Temple and Schur bounds for Ni₆ as a doubly bridged pair of triangles

All 6 sites are Ni²⁺ (s = 1). H = Σ J Sᵢ·Sⱼ over 8 bonds (model values, cm⁻¹):
J = 10 on 1–2, 2–3, 4–5, 5–6
J = −10 on 1–3
J = −8 on 4–6
J = 4 on 2–5, 3–4
Bound E(S), the lowest energy of total spin S, and find the ground state's spin.

Bounds are rounded outwards (lower ones down, upper ones up), and the squared elements w and the terms of Schur's sum are rounded up. Errors and differences come from the printed numbers.

With S(…) summing spins, H is H₀ = −10 S₁·S₃ + 10 S(1,3)·S₂ − 8 S₄·S₆ + 10 S(4,6)·S₅ plus V = 4 S₂·S₅ + 4 S₃·S₄. If S(1,3), S(1,2,3), S(4,6) and S(4,5,6) have spins a, b, c and d, H₀ has Kambe's levels ε = −10 a(a+1) + 5 b(b+1) − 9 c(c+1) + 5 d(d+1) + 16. Piece by piece,
  4 S₂·S₅ ≥ −4×1×(1 + 1) = −8
  4 S₃·S₄ ≥ −4×1×(1 + 1) = −8
So V ≥ −8 − 8 = −16.

By Weyl, a sector's nth level is at least its nth ε − 16; ρ is this bound for n = 2. Its first Kambe state has ⟨H⟩ = η ≥ E, where each bond of V adds J × projection factors × the dot product of the groups it joins. V's squared elements w to other states follow from 6j symbols, and only nonzero ones are listed. Temple gives E ≥ η − Σw/(ρ − η) if η < ρ. The Schur complement gives E ≥ L if L < ρ and Σ w/(ε − 16 − L) ≤ η − L.

S = 0, 15 multiplets: (a, b, c, d) = (2, 1, 2, 1) at ε = −78, (2, 1, 1, 1) at −42, (1, 1, 2, 1) at −38, (2, 2, 2, 2) at −38, …
  η = −78 + 4×(−1/2)×(−1/2)×(−2) + 4×(3/4)×(3/4)×(−2) = −84.5, and ρ = −58.
  To (2, 1, 1, 1) at −42: w = 4²×15/64 = 3.75
  To (1, 1, 2, 1) at −38: w = 4²×15/64 = 3.75
  To (2, 2, 2, 2) at −38: w = (4×4 + 4)²×27/320 = 33.75
  To (1, 0, 1, 0) at −22: w = 4²×25/108 < 3.7038
  To (1, 1, 1, 1) at −2: w = 4²×25/576 < 0.69445
  To (2, 2, 1, 2) at −2: w = 4²×1/320 = 0.05
  To (1, 2, 2, 2) at 2: w = 4²×1/320 = 0.05
  To (1, 2, 1, 2) at 38: w = 4²×1/8640 < 0.0018519
  Temple: E ≥ −84.5 − 45.7501019/26.5 ≥ −86.23.
  Schur: L = −85.9 works, as 3.75/27.9 + 3.75/31.9 + 33.75/31.9 + 3.7038/47.9 + 0.69445/67.9 + 0.05/67.9 + 0.05/71.9 + 0.0018519/107.9 ≤ 0.1345 + 0.1176 + 1.058 + 0.0774 + 0.0103 + 0.0008 + 0.0007 + 0.0001 = 1.3994 ≤ 1.4.

S = 1, 36 multiplets: (a, b, c, d) = (2, 1, 2, 1) at ε = −78, (2, 1, 2, 2) at −58, (2, 2, 2, 1) at −58, (2, 1, 1, 0) at −52, …
  η = −78 + 4×(−1/2)×(−1/2)×(−1) + 4×(3/4)×(3/4)×(−1) = −81.25, and ρ = −74.
  To (2, 1, 2, 2) at −58: w = (4×4 + 3×4)²×3/256 = 9.1875
  To (2, 2, 2, 1) at −58: w = (4×4 + 3×4)²×3/256 = 9.1875
  To (2, 1, 1, 0) at −52: w = 4²×5/16 = 5
  To (1, 0, 2, 1) at −48: w = 4²×5/16 = 5
  To (2, 1, 1, 1) at −42: w = 4²×15/256 = 0.9375
  To (1, 1, 2, 1) at −38: w = 4²×15/256 = 0.9375
  To (2, 2, 2, 2) at −38: w = (4×4 + 4)²×81/1280 < 25.313
  To (2, 1, 1, 2) at −22: w = 4²×1/256 = 0.0625
  To (2, 2, 1, 1) at −22: w = 4²×5/256 = 0.3125
  To (1, 1, 2, 2) at −18: w = 4²×5/256 = 0.3125
  To (1, 2, 2, 1) at −18: w = 4²×1/256 = 0.0625
  To (1, 0, 1, 1) at −12: w = 4²×25/432 < 0.92593
  To (1, 1, 1, 0) at −12: w = 4²×25/432 < 0.92593
  To (1, 1, 1, 1) at −2: w = 4²×25/2304 < 0.17362
  To (2, 2, 1, 2) at −2: w = 4²×3/1280 = 0.0375
  To (1, 2, 2, 2) at 2: w = 4²×3/1280 = 0.0375
  To (1, 1, 1, 2) at 18: w = 4²×5/6912 < 0.011575
  To (1, 2, 1, 1) at 18: w = 4²×5/6912 < 0.011575
  To (1, 2, 1, 2) at 38: w = 4²×1/11520 < 0.0013889
  Temple: E ≥ −81.25 − 58.4380189/7.25 ≥ −89.32.
  Schur: L = −84.5 works, as 9.1875/10.5 + 9.1875/10.5 + 5/16.5 + 5/20.5 + 0.9375/26.5 + 0.9375/30.5 + 25.313/30.5 + 0.0625/46.5 + 0.3125/46.5 + 0.3125/50.5 + 0.0625/50.5 + 0.92593/56.5 + 0.92593/56.5 + 0.17362/66.5 + 0.0375/66.5 + 0.0375/70.5 + 0.011575/86.5 + 0.011575/86.5 + 0.0013889/106.5 ≤ 0.875 + 0.875 + 0.3031 + 0.244 + 0.0354 + 0.0308 + 0.83 + 0.0014 + 0.0068 + 0.0062 + 0.0013 + 0.0164 + 0.0164 + 0.0027 + 0.0006 + 0.0006 + 0.0002 + 0.0002 + 0.0001 = 3.2462 ≤ 3.25.

S = 2, 40 multiplets: (a, b, c, d) = (2, 1, 2, 1) at ε = −78, (2, 1, 2, 2) at −58, (2, 2, 2, 1) at −58, (2, 1, 1, 1) at −42, …
  η = −78 + 4×(−1/2)×(−1/2) + 4×(3/4)×(3/4) = −74.75, and ρ = −74.
  To (2, 1, 2, 2) at −58: w = (4×4 + 3×4)²×27/1280 < 16.538
  To (2, 2, 2, 1) at −58: w = (4×4 + 3×4)²×27/1280 < 16.538
  To (2, 1, 1, 1) at −42: w = 4²×15/256 = 0.9375
  To (1, 1, 2, 1) at −38: w = 4²×15/256 = 0.9375
  To (2, 2, 2, 2) at −38: w = (4×4 + 4)²×189/6400 < 11.813
  To (2, 2, 1, 0) at −32: w = 4²×1/16 = 1
  To (1, 0, 2, 2) at −28: w = 4²×1/16 = 1
  To (2, 1, 1, 2) at −22: w = 4²×9/1280 = 0.1125
  To (2, 2, 1, 1) at −22: w = 4²×9/256 = 0.5625
  To (1, 1, 2, 2) at −18: w = 4²×9/256 = 0.5625
  To (1, 2, 2, 1) at −18: w = 4²×9/1280 = 0.1125
  To (1, 1, 1, 1) at −2: w = 4²×25/2304 < 0.17362
  To (2, 2, 1, 2) at −2: w = 4²×7/6400 = 0.0175
  To (1, 2, 2, 2) at 2: w = 4²×7/6400 = 0.0175
  To (1, 0, 1, 2) at 8: w = 4²×1/432 < 0.037038
  To (1, 2, 1, 0) at 8: w = 4²×1/432 < 0.037038
  To (1, 1, 1, 2) at 18: w = 4²×1/768 < 0.020834
  To (1, 2, 1, 1) at 18: w = 4²×1/768 < 0.020834
  To (1, 2, 1, 2) at 38: w = 4²×7/172800 < 0.00064815
  Temple: E ≥ −74.75 − 50.43901215/0.75 ≥ −142.01, worse than Weyl's −94.
  Schur: L = −80.48 works, as 16.538/6.48 + 16.538/6.48 + 0.9375/22.48 + 0.9375/26.48 + 11.813/26.48 + 1/32.48 + 1/36.48 + 0.1125/42.48 + 0.5625/42.48 + 0.5625/46.48 + 0.1125/46.48 + 0.17362/62.48 + 0.0175/62.48 + 0.0175/66.48 + 0.037038/72.48 + 0.037038/72.48 + 0.020834/82.48 + 0.020834/82.48 + 0.00064815/102.48 ≤ 2.5522 + 2.5522 + 0.0418 + 0.0355 + 0.4462 + 0.0308 + 0.0275 + 0.0027 + 0.0133 + 0.0122 + 0.0025 + 0.0028 + 0.0003 + 0.0003 + 0.0006 + 0.0006 + 0.0003 + 0.0003 + 0.0001 = 5.7222 ≤ 5.73.

Diagonalization certifies −85.50848 ≤ E(0) ≤ −85.50847. Errors from that upper end, relative to η − E ≈ −84.5 + 85.50847 = 1.00847, with Schur and Ritz keeping the lowest Kambe states exactly:
  Weyl: ≥ −94 (842%)
  Temple: ≥ −86.23 (72%)
  1 state: ≥ −85.9 (39%), ≤ −84.5 (100%)
  2 states: ≥ −85.84 (33%), ≤ −84.58 (92%)
  4 states: ≥ −85.526 (1.7%), ≤ −85.425 (8.3%)
  5 states: ≥ −85.526 (1.7%), ≤ −85.426 (8.2%)
  9 states: ≥ −85.50927 (0.079%), ≤ −85.5015 (0.69%)
  14 states: ≥ −85.50851 (<0.01%), ≤ −85.50814 (0.033%)
Second-order perturbation theory, −84.5 − 3.75/36 − 3.75/40 − 33.75/40 − 3.7038/56 − 0.69445/76 − 0.05/76 − 0.05/80 − 0.0018519/116 ≈ −85.62, is too low by 11% of η − E.

For other spins Weyl gives E(3) ≥ −74 from (2, 1, 2, 2), E(4) ≥ −54 from (2, 2, 2, 2), E(5) ≥ −24 from (2, 2, 2, 3), and no less for the rest. So S = 0 is lowest, by between −84.5 + 85.50847 = 1.00847 and −81.25 + 85.50848 = 4.25848 cm⁻¹.